Binary alloy on the pyrochlore lattice, with V₁, V₂ and W

The infinite pyrochlore lattice has sites (0,0,0), (1,1,0), (1,0,1), (0,1,1), repeated with periods (2,2,0), (2,0,2) and (0,2,2), with metric R² = x² + y² + z². Each site has an occupation n = 0 or 1, and H = Σ V nᵢnⱼ + Σ W nᵢnⱼnₖ, counting each pair once, with couplings labelled by symmetry class. A solute atom has n = 1, and a host atom n = 0. W acts on every image of the straight row (0,0,0), (1,1,0), (2,2,0) (3 per site).

class | R² | example | pairs per site
1 | 2 | (0,0,0) to (1,1,0) | 3
2 | 6 | (0,0,0) to (2,−1,1) | 6

Bound the least energy per site E₀ at each concentration θ from 0 to 1, for (V₁, V₂, W) = (20, 3, −1), (12, −2, −1), (12, 2, 1), (3, 2, −1) and (3, −1, −1).

With spatial averages θ = ⟨n⟩, P = ⟨nᵢnⱼ⟩ and T = ⟨nᵢnⱼnₖ⟩, the energy per site is E = 3V₁P₁ + 6V₂P₂ + 3WT. An inequality that holds in every state of a small cluster can be averaged over all the cluster's symmetry images. That makes it a linear constraint on these moments in any configuration, periodic or not. Below, a, b, c, … are the values on a cluster's sites, in order, and brackets give the classes of their pairs. Coexisting domains of two structures attain the chord between their points (θ, E). Kanamori's method proves a chord to be E₀ by writing E minus the chord as a sum of nonnegative terms.

For (20, 3, −1), E = 60P₁ + 18P₂ − 3T. A search of periodic cells suggests these structures, with moments (θ, P₁, P₂, T):
I: the pure host; (0, 0, 0, 0); E = 0
II: solute atoms only where x + y − z ≡ 2 mod 4 (4-site cell, space group R-3m); (1/4, 0, 0, 0); E = 0
III: solute atoms only where x ≡ 0 mod 2 (4-site cell, space group Imma); (1/2, 1/6, 1/6, 1/6); E = 25/2
IV: host atoms only where x − y + z ≡ 2 mod 4 (4-site cell, space group R-3m); (3/4, 1/2, 1/2, 1/2); E = 75/2
V: the pure solute; (1, 1, 1, 1); E = 75

On the straight row a (0,0,0), b (1,1,0), c (2,2,0) [ab, bc in class 1; abc in T], ⟨ab(1−c) + bc(1−a)⟩ = 2P₁ − 2T, so L₁ = P₁ − T ≥ 0.
Chord I–II is exact, as E = 3L₁ + 57P₁ + 18P₂ ≥ 0.
On the tetrahedron a (−1,−1,0), b (0,0,0), c (1,0,1), d (0,1,1) [ab, bc, bd, cd in class 1; ac, ad in 2], the integer N = a+b+c+d has ⟨N⟩ = 4θ and ⟨N²⟩ = 4θ + 8P₁ + 4P₂, so (N−1)(N−2) ≥ 0 gives L₂ = 1 − 4θ + 4P₁ + 2P₂ ≥ 0.
On the regular tetrahedron a (0,0,0), b (1,1,0), c (1,0,1), d (0,1,1) [all pairs in class 1], N = a+b+c+d has ⟨N⟩ = 4θ and ⟨N²⟩ = 4θ + 12P₁, so (N−1)(N−2) ≥ 0 gives L₃ = 1 − 4θ + 6P₁ ≥ 0.
Chord II–III is exact, as E − (50θ − 25/2) = 3L₁ + 9L₂ + (7/2)L₃ ≥ 0.
On the sites of L₂, N = a+b+c+d has ⟨N⟩ = 4θ and ⟨N²⟩ = 4θ + 8P₁ + 4P₂, so (N−2)(N−3) ≥ 0 gives L₄ = 3 − 8θ + 4P₁ + 2P₂ ≥ 0.
On the sites of L₃, N = a+b+c+d has ⟨N⟩ = 4θ and ⟨N²⟩ = 4θ + 12P₁, so (N−2)(N−3) ≥ 0 gives L₅ = 3 − 8θ + 6P₁ ≥ 0.
Chord III–IV is exact, as E − (100θ − 75/2) = 3L₁ + 9L₄ + (7/2)L₅ ≥ 0.
On (0,0,0), (2,−1,1) [in class 2], L₆ = ⟨(1−a)(1−b)⟩ = 1 − 2θ + P₂ ≥ 0.
On (0,0,0), (1,1,0) [in class 1], L₇ = ⟨(1−a)(1−b)⟩ = 1 − 2θ + P₁ ≥ 0.
Chord IV–V is exact, as E − (150θ − 75) = 3L₁ + 18L₆ + 57L₇ ≥ 0.

The formation energies E − 75θ are −75/4 (II), −25 (III) and −75/4 (IV). A linear program at fixed θ also bounds E₀, starting from the range that the one-site moment leaves each term alone (Fréchet's inequalities). The table gives its bound at the θ of II, III and IV as larger clusters are admitted, and the worst gap there, relative to the 53/8 by which III beats a random arrangement with the same θ, which has E = 153/8.

θ | 1/4 | 1/2 | 3/4 | gap
each term alone (Fréchet) | −3/4 | −3/2 | 147/4 | 211%
plus L on ≤ 3 sites | 0 | 0 | 75/2 | 189%
plus L on ≤ 4 sites | 0 | 25/2 | 75/2 | 0

For (12, −2, −1), E = 36P₁ − 12P₂ − 3T. The candidates are:
I: θ = 0, E = 0
VI: solute atoms only at (0,0,0), (2,3,1), (3,1,2), (1,2,3), with periods (4,0,0), (0,4,0), (0,0,4) (16-site cell, space group P4₁32); (1/4, 0, 1/8, 0); E = −3/2
VII: solute atoms only where 2x + y ≡ 0, 1 mod 4 (8-site cell, space group P4₃22); (1/2, 1/6, 1/3, 0); E = 2
VIII: host atoms only at (0,0,0), (3,2,1), (1,3,2), (2,1,3), with periods (4,0,0), (0,4,0), (0,0,4) (16-site cell, space group P4₃32); (3/4, 1/2, 5/8, 1/4); E = 39/4
V: θ = 1, E = 21

On (0,0,0), (1,1,0), (2,−1,1) [ab in 1; ac, bc in 2], (a+b−c)(a+b−c−1) ≥ 0 gives L₈ = θ + P₁ − 2P₂ ≥ 0.
Chord I–VI is exact, as E + 6θ = 3L₁ + 6L₈ + 27P₁ ≥ 0.
On a (0,0,0), b (1,1,0), c (2,2,0), d (1,0,1), e (0,1,1), add these lines, whose means follow the arrows:
  c − (a + b + d + e) → −3θ
  2de + ab + ad + ae + bd + be → 7P₁
  −(cd + ce) → −2P₂
  −abc → −T
Over 2⁵ states the least sum is −1, so L₉ = 1 − 3θ + 7P₁ − 2P₂ − T ≥ 0.
Chord VI–VII is exact, as E − (14θ − 5) = 2L₃ + 3L₈ + 3L₉ ≥ 0.
On a (2,1,−1), b (0,0,0), c (1,1,0), d (2,2,0), e (1,0,1), f (0,1,1), add:
  −(b + f) − 2c → −4θ
  ac + ad + bc + be + bf + cd + cf + ef → 8P₁
  −(ab + ae + de + df) → −4P₂
  −(acf + bcd) → −2T
Over 2⁶ states the least sum is −2, so L₁₀ = 1 − 2θ + 4P₁ − 2P₂ − T ≥ 0.
Chord VII–VIII is exact, as E − (31θ − 27/2) = (7/2)L₅ + 3L₈ + 3L₁₀ ≥ 0.
Chord VIII–V is exact, as E − (45θ − 24) = 21L₇ + 3L₈ + 3L₁₀ ≥ 0.
The formation energies E − 21θ are −27/4 (VI), −17/2 (VII) and −6 (VIII).

For (12, 2, 1), E = 36P₁ + 12P₂ + 3T. The candidates are:
I: θ = 0, E = 0
II: θ = 1/4, E = 0
IX: solute atoms only where 3y + z ≡ 0, 2 mod 6 (12-site cell, space group C2/c); (1/3, 1/18, 1/18, 0); E = 8/3
III: θ = 1/2, E = 17/2
X: host atoms only at (1,0,−3), (1,3,−2), (0,0,0), (1,1,0), (1,3,2), (0,3,3), (1,0,5), (0,1,5), with periods (2,2,0), (2,−2,0), (2,0,10) (20-site cell, space group C2); (3/5, 3/10, 3/10, 1/5); E = 15
IV: θ = 3/4, E = 51/2
XI: host atoms only where 3y + z ≡ 0 mod 6 (12-site cell, space group C2/c); (5/6, 2/3, 2/3, 5/9); E = 101/3
XII: host atoms only where x + y − z ≡ 2 mod 8 (8-site cell, space group R-3m); (7/8, 3/4, 3/4, 5/8); E = 303/8
V: θ = 1, E = 51

Chord I–II is exact, as E = 36P₁ + 12P₂ + 3T ≥ 0.
Chord II–IX is exact, as E − (32θ − 8) = 6L₂ + 2L₃ + 3T ≥ 0.
On a (2,1,−1), b (1,2,−1), c (0,0,0), d (1,1,0), e (2,2,0), f (1,0,1), g (0,1,1), add:
  −2(a + b + c + e + f + g) − 3d → −15θ
  ab + ad + ae + bd + be + cd + cf + cg + de + df + dg + fg → 12P₁
  ac + af + bc + bg + ef + eg → 6P₂
  adg + bdf + cde → 3T
Over 2⁷ states the least sum is −4, so L₁₁ = 4 − 15θ + 12P₁ + 6P₂ + 3T ≥ 0.
Chord IX–III is exact, as E − (35θ − 9) = 3L₂ + 2L₃ + L₁₁ ≥ 0.
On the sites of L₁₁, add:
  −4(a + b + c + e + f + g) − 9d → −33θ
  2(ad + bd + cd + de + df + dg) + ab + ae + be + cf + cg + fg → 18P₁
  ac + af + bc + bg + ef + eg → 6P₂
  adg + bdf + cde → 3T
Over 2⁷ states the least sum is −12, so L₁₂ = 4 − 11θ + 6P₁ + 2P₂ + T ≥ 0.
Chord III–X is exact, as E − (65θ − 24) = 3L₄ + L₅ + 3L₁₂ ≥ 0.
On the sites of L₁₁, add:
  −4(a + b + c + e + f + g) − 6d → −30θ
  ab + ad + ae + bd + be + cd + cf + cg + de + df + dg + fg → 12P₁
  ac + af + bc + bg + ef + eg → 6P₂
  adg + bdf + cde → 3T
Over 2⁷ states the least sum is −12, so L₁₃ = 4 − 10θ + 4P₁ + 2P₂ + T ≥ 0.
Chord X–IV is exact, as E − (70θ − 27) = 3L₄ + 2L₅ + 3L₁₃ ≥ 0.
On the sites of L₁₁, add:
  −2d − 4(a + b + c + e + f + g) → −26θ
  ab + ae + be + cf + cg + fg → 6P₁
  ac + af + bc + bg + ef + eg → 6P₂
  adg + bdf + cde → 3T
Over 2⁷ states the least sum is −12, so L₁₄ = 12 − 26θ + 6P₁ + 6P₂ + 3T ≥ 0.
Chord IV–XI is exact, as E − (98θ − 48) = 6L₆ + 30L₇ + L₁₄ ≥ 0.
On the sites of L₁, L₁₅ = ⟨b(1−a)(1−c)⟩ = θ − 2P₁ + T ≥ 0.
Chord XI–XII is not proved: E − (101θ − 354/7) = (60/7)L₆ + (246/7)L₇ + (4/7)L₁₄ + (9/7)L₁₅ ≥ 0 falls 1/14 short, at moments (6/7, 5/7, 5/7, 4/7) for which no structure was found.
Chord XII–V is exact, as E − (105θ − 54) = 12L₆ + 42L₇ + 3L₁₅ ≥ 0.
The formation energies E − 51θ are −51/4 (II), −43/3 (IX), −17 (III), −78/5 (X), −51/4 (IV), −53/6 (XI) and −27/4 (XII).

For (3, 2, −1), E = 9P₁ + 12P₂ − 3T. The candidates are:
I: θ = 0, E = 0
II: θ = 1/4, E = 0
XIII: solute atoms only where z ≡ 0 mod 3 (12-site cell, space group I4₁/amd); (1/3, 1/9, 0, 1/9); E = 2/3
III: θ = 1/2, E = 3
IV: θ = 3/4, E = 9
V: θ = 1, E = 18

Chord I–II is exact, as E = 3L₁ + 6P₁ + 12P₂ ≥ 0.
On a (2,1,−1), b (1,2,−1), c (0,0,0), d (1,1,0), e (2,2,0), f (1,0,1), g (0,1,1), k (3,2,1), l (2,0,2), add:
  −(b + c + k + l) − 2(a + e + f + g) − 4d → −16θ
  2(ad + de + df + dg) + ae + bd + be + cd + cf + ek + fg + fl → 16P₁
  2ef + ac + af + ak + bc + bg + dk + dl + eg + gl + kl → 12P₂
  −2(bek + cfl) → −4T
Over 2⁹ states the least sum is −4, so L₁₆ = 1 − 4θ + 4P₁ + 3P₂ − T ≥ 0.
Chord II–XIII is exact, as E − (8θ − 2) = L₁ + 2L₁₆ + 6P₂ ≥ 0.
On (2,2,0), (1,0,1), (3,1,2) [all pairs in class 2], (a+b+c−1)(a+b+c−2) ≥ 0 gives L₁₇ = 1 − 3θ + 3P₂ ≥ 0.
Chord XIII–III is exact, as E − (14θ − 4) = L₁ + 2L₁₆ + 2L₁₇ ≥ 0.
On a (3,0,−1), b (0,0,0), c (1,1,0), d (2,2,0), e (2,−1,1), add:
  −(b + d) − 2(a + c + e) → −8θ
  bc + cd → 2P₁
  ac + ad + ae + be + ce → 5P₂
  −bcd → −T
Over 2⁵ states the least sum is −3, so L₁₈ = 3 − 8θ + 2P₁ + 5P₂ − T ≥ 0.
Chord III–IV is exact, as E − (24θ − 9) = L₁ + L₄ + 2L₁₈ ≥ 0.
Chord IV–V is exact, as E − (36θ − 18) = 3L₁ + 12L₆ + 6L₇ ≥ 0.
The formation energies E − 18θ are −9/2 (II), −16/3 (XIII), −6 (III) and −9/2 (IV).

For (3, −1, −1), E = 9P₁ − 6P₂ − 3T. The candidates are:
I: θ = 0, E = 0
VI: θ = 1/4, E = −3/4
V: θ = 1, E = 0

Chord I–VI is exact, as E + 3θ = 3L₁ + 3L₈ + 3P₁ ≥ 0.
On the sites of L₁₁, add:
  −2d → −2θ
  2(ab + ae + be + cf + cg + fg) + ad + bd + cd + de + df + dg → 18P₁
  −2(ac + af + bc + bg + ef + eg) → −12P₂
  −2(adg + bdf + cde) → −6T
Over 2⁷ states the least sum is −2, so L₁₉ = 1 − θ + 9P₁ − 6P₂ − 3T ≥ 0.
Chord VI–V is exact, as E − (θ − 1) = L₁₉ ≥ 0.

The searches whose results were kept took 2 s.